Handy–Bessis bounds for a symmetric top in the potential −4 cos²θ, with M = 1 and K = −1

A symmetric top, whose axis is at an angle θ to a field, has H = J² + V with V = −4 cos²θ. Energies are in units of the rotational constant B, and leave out the constant (A − B)K². The angular momentum is M = 1 about the field and K = −1 about the axis, and J is not truncated. Bound the lowest level of this sector, E₀.

Bounds, including derived ones, are rounded outwards (lower ones down, upper ones up). Widths come from the printed numbers.

Let z = cos θ, with a prime for d/dz. The lowest state has no node, so μₜ = ∫zᵗ Gψ dz, with G = (1 − z), are the moments of a positive measure. For a test function Gh, (H − E)Gh = GR with
  R = (z² − 1)h″ + (4z + 2)h′ + (−4z² + 2 − E)h.
At E = E₀, ∫GRψ dz = 0. Taking h = zᵗ gives
  −4μₜ₊₂ + [(t + 1)(t + 2) − E]μₜ + 2tμₜ₋₁ − t(t − 1)μₜ₋₂ = 0
With μ₀ = 1, in terms of E and μ₁,
  μ₂ = 0.5 − 0.25E
  μ₃ = 0.5 + 1.5μ₁ − 0.25Eμ₁
  μ₄ = (16 − 14E + E² + 16μ₁)/16
  μ₅ = (52 − 8E + 96μ₁ − 26Eμ₁ + E²μ₁)/16
  μ₆ = (448 − 388E + 44E² − E³ + 672μ₁ − 48Eμ₁)/64

Their Hankel matrix must be positive, also when weighted by 1 − z². For instance,
  μ₂ − μ₁² = 0.5 − 0.25E − μ₁² ≥ 0
  μ₂μ₄ − μ₃² = (16 − 44E + 16E² − E³ − 64μ₁ − 144μ₁² + 48Eμ₁² − 4E²μ₁²)/64 ≥ 0
Where that fails, some h has R > 0, which the integral above forbids at E₀. At E = −0.3,
  h = z² + 1.2
  h′ = 2z
  h″ = 2
  R = −4z⁴ + 7.5z² + 4z + 0.76
R is positive for −1 < z < 1, with minimum 0.20 at z ≈ −0.294. As h > 0 too, the local energy E + R/h exceeds E, and E₀ > −0.3 (Barta).
At E = 0.074,
  h = z⁴ − z³ + 4z² − 3.8z + 8.3
  h′ = 4z³ − 3z² + 8z − 3.8
  h″ = 12z² − 6z + 8
  R = −4z⁶ + 4z⁵ + 13.926z⁴ + 3.274z³ − 3.496z² − 0.5188z + 0.3858
R is positive for −1 < z < 1, with minimum 0.031 at z ≈ −0.558. Also h > 0, so E₀ > 0.074.
At E = 0.7,
  h = −z² + 2z − 2
  h′ = −2z + 2
  h″ = −2
  R = 4z⁴ − 8z³ − 3.3z² + 6.6z + 3.4
R is positive for −1 < z < 1, with minimum 0.47 at z ≈ −0.559. Here h < 0, so the local energy E + R/h is below E, and E₀ < 0.7.
At E = 0.11,
  h = −z⁴ + 2z³ − 5z² + 5.6z − 11.17
  h′ = −4z³ + 6z² − 10z + 5.6
  h″ = −12z² + 12z − 10
  R = 4z⁶ − 8z⁵ − 9.89z⁴ + 9.38z³ + 9.23z² + 0.984z + 0.0887
R is positive for −1 < z < 1, with minimum 0.024 at z ≈ −0.808. Here h < 0, so the local energy E + R/h is below E, and E₀ < 0.11.
The table has the best bounds found as more moments are used, each with an exactly checked h. Diagonalization guides the search for E. The interval's width is relative to the first excitation energy in this sector, E₁ − E₀ ≈ 4.57.

moments up to | matrix size | E₀ | width | seconds
z² | 2 | [−2.1, 2.1] | 0.92 | 0.03
z⁴ | 3 | [−0.17, 0.49] | 0.14 | 0.03
z⁶ | 4 | [0.078, 0.105] | 0.0059 | 0.04
z⁸ | 5 | [0.08961, 0.09016] | 1.2×10⁻⁴ | 0.05
z¹⁰ | 6 | [0.0898443, 0.0898512] | 1.5×10⁻⁶ | 0.05
z¹² | 7 | [0.08984733, 0.08984740] | 1.5×10⁻⁸ | 0.06

With moments up to z⁶: without the matrix weighted by 1 − z², only E₀ ≤ 0.114 is found.

E₀ is concave in the coefficient of z² in V, with slope ⟨z²⟩. The same method gives E₀ ≥ −0.1891634 at −4.5 and E₀ ≥ 0.360764 at −3.5. The chords to E₀ ≤ 0.08984740 at −4 put ⟨z²⟩ in [0.541, 0.559], and diagonalization gives 0.550.

Perturbation theory about the free top multiplies its lowest state by 1 + h₁ + h₂ + …, with
  h₁ = −0.4z + 0.4z²
  h₂ = (−74z + 64z² − 100z³ + 50z⁴)/875
Its partial sums, of the terms as rounded, compare with the best bounds on E₀ as follows.

order | energy term | sum | (sum − nearer bound)/(E₁ − E₀)
0 and 1 | 0.4 | 0.4000000 | 0.068
2 | −276/875 ≈ −0.3154286 | 0.0845714 | −0.0012
3 | −776/65625 ≈ −0.0118248 | 0.0727466 | −0.0037
4 | ≈ 0.0176725 | 0.0904191 | 1.3×10⁻⁴
5 | ≈ 0.0015726 | 0.0919917 | 4.7×10⁻⁴
6 | ≈ −0.0021995 | 0.0897922 | −1.2×10⁻⁵

Let E* be the lowest level for M = 2. With test functions (1 − z)^(3/2) (1 + z)^(1/2) h,
  R = (z² − 1)h″ + (6z + 2)h′ + (−4z² + 6 − E)h
  −4μₜ₊₂ + [(t + 2)(t + 3) − E]μₜ + 2tμₜ₋₁ − t(t − 1)μₜ₋₂ = 0
  μ₂ = 1.5 − 0.25E
  μ₃ = 0.5 + 3μ₁ − 0.25Eμ₁
  μ₄ = (112 − 26E + E² + 16μ₁)/16
At E = 4.6,
  h = z² + 2
  h′ = 2z
  h″ = 2
  R = −4z⁴ + 7.4z² + 4z + 0.8
R is positive for −1 < z < 1. Also h > 0, so E* > 4.6.
At E = 5.1,
  h = −z² + 0.8z − 3.2
  h′ = −2z + 0.8
  h″ = −2
  R = 4z⁴ − 3.2z³ − 2.1z² + 1.52z + 0.72
R is positive for −1 < z < 1, with minimum 0.066 at z ≈ −0.451. Here h < 0, so the local energy E + R/h is below E, and E* < 5.1.
Moments up to z¹² put E* in [4.92636554, 4.92636556], and E* − E₀ in [4.83651814, 4.83651823].